Bounds along a uniform stretch of BHeH⁶⁺ (line)

Two electrons move in the continuum around fixed nuclei: He, B and H lie on a line in that order, with spacing R. In atomic units Ĥ = h₁ + h₂ + 1/r₁₂ + 16/R, with h = −∇²/2 − 2/r_He − 5/r_B − 1/r_H, and the last term of Ĥ is the Coulomb energy among the centres. The point group is C∞v, of whose rotations about the z axis only multiples of 45° are used to sort the states. Enclose the lowest singlet and triplet at R = 0.6, 1 and 1.5, and the two-electron levels between those sizes.

Bounds are rounded outwards (lower ones down, upper ones up), with a²L rounded down and the tangents' coefficients up. Gaps come from the printed numbers.

Certified lower bounds on the lowest few levels of h are:

R | 1σ | 2σ | 3σ | 1π
0.6 | −17.528 | −8.411 | −6.261 | −6.448
1 | −15.511 | −7.263 | −5.733 | −5.608
1.5 | −14.504 | −6.029 | −5.039 | −4.952

The electrons' repulsion is positive, so filling those levels gives a lower bound, called bare. Bazley's bound restores part of the repulsion, by the Cauchy–Schwarz inequality 1/r₁₂ ≥ (Q r₁₂ Q)⁻¹ on a set Q of orbital pairs. Correlated Gaussians give the upper bound. If that lies below Bazley's bound ρ on the next level of the same symmetry (or a later one, if several are treated together), their residual, weighted by the inverse kinetic energy, gives a third lower bound (Temple and Lehmann). The lowest singlet has no node and so is totally symmetric, while for other spins the lower bounds are taken over every symmetry and Gaussians are tried in the likeliest. The leading configurations' weights are uncertified. These first tables omit the Coulomb energy among the centres, and give in brackets the gap to the upper bound as a share of the trial function's mean electron repulsion W.

R | lowest singlet found | W | bare | Bazley | ρ | best enclosure
0.6 | ¹Σ⁺ (1σ)² 99% | 2.837 | −35.056 | −32.285 (7.6%) | −24.264 | [−32.0703760, −32.0703541] (0.00077%)
1 | ¹Σ⁺ (1σ)² 98% | 2.804 | −31.022 | −28.300 (8.7%) | −21.549 | [−28.0561702, −28.0561132] (0.0020%)
1.5 | ¹Σ⁺ (1σ)² 98% | 2.813 | −29.008 | −26.286 (8.9%) | −19.625 | [−26.0346561, −26.0346347] (0.00076%)

R | lowest triplet found | W | bare | Bazley | ρ | best enclosure
0.6 | ³Σ⁺ 1σ 2σ over 99% | 1.362 | −25.939 | −24.560 (1.5%) | −22.662 | [−24.539899, −24.539425] (0.035%)
1 | ³Σ⁺ 1σ 2σ 99% | 1.066 | −22.774 | −21.685 (1.2%) | −20.2 | [−21.672088, −21.671788] (0.028%)
1.5 | ³Σ⁺ 1σ 2σ 97% | 0.815 | −20.533 | −19.679 (1.1%) | −18.578 | [−19.670238, −19.669934] (0.037%)

R | triplet − singlet with Bazley's bounds | with the best
0.6 | [7.5103541, 7.745575] | [7.5304551, 7.5309510]
1 | [6.3711132, 6.628212] | [6.3840252, 6.3843822]
1.5 | [6.3556347, 6.616066] | [6.3643967, 6.3647221]

Scaling lengths by R turns R²Ĥ into a kinetic energy plus R times a fixed potential, so for the total energy R²E is concave. At each size a, adding the centres' unrounded energy gives totals L ≤ E ≤ U. Chords of a²L bound R²E from below, and the trial function, of kinetic energy T, gives the tangent a²T + a(U − T)R from above. U is raised by 0.0001, which covers the rounding of T for R ≥ a/2.

a | singlet [L, U] | T | a²L | tangent | halfway to the next size
0.6 | [−5.4038, −5.4035] | 22.3943 | −1.9454 | 8.0620 − 16.6786R | E(0.8) ∈ [−11.0, −8.2]
1 | [−12.0562, −12.0560] | 21.9558 | −12.0562 | 21.9558 − 34.0118R | E(1.25) ∈ [−15.0, −13.1]
1.5 | [−15.3680, −15.3678] | 22.0161 | −34.5780 | 49.5363 − 56.0758R | —

a | triplet [L, U] | T | a²L | tangent | halfway to the next size
0.6 | [2.1267, 2.1274] | 18.5624 | 0.7656 | 6.6825 − 9.8610R | E(0.8) ∈ [−3.9, −1.9]
1 | [−5.6721, −5.6716] | 16.4181 | −5.6721 | 16.4181 − 22.0897R | E(1.25) ∈ [−8.3, −7.1]
1.5 | [−9.0036, −9.0031] | 15.0919 | −20.2581 | 33.9568 − 36.1425R | —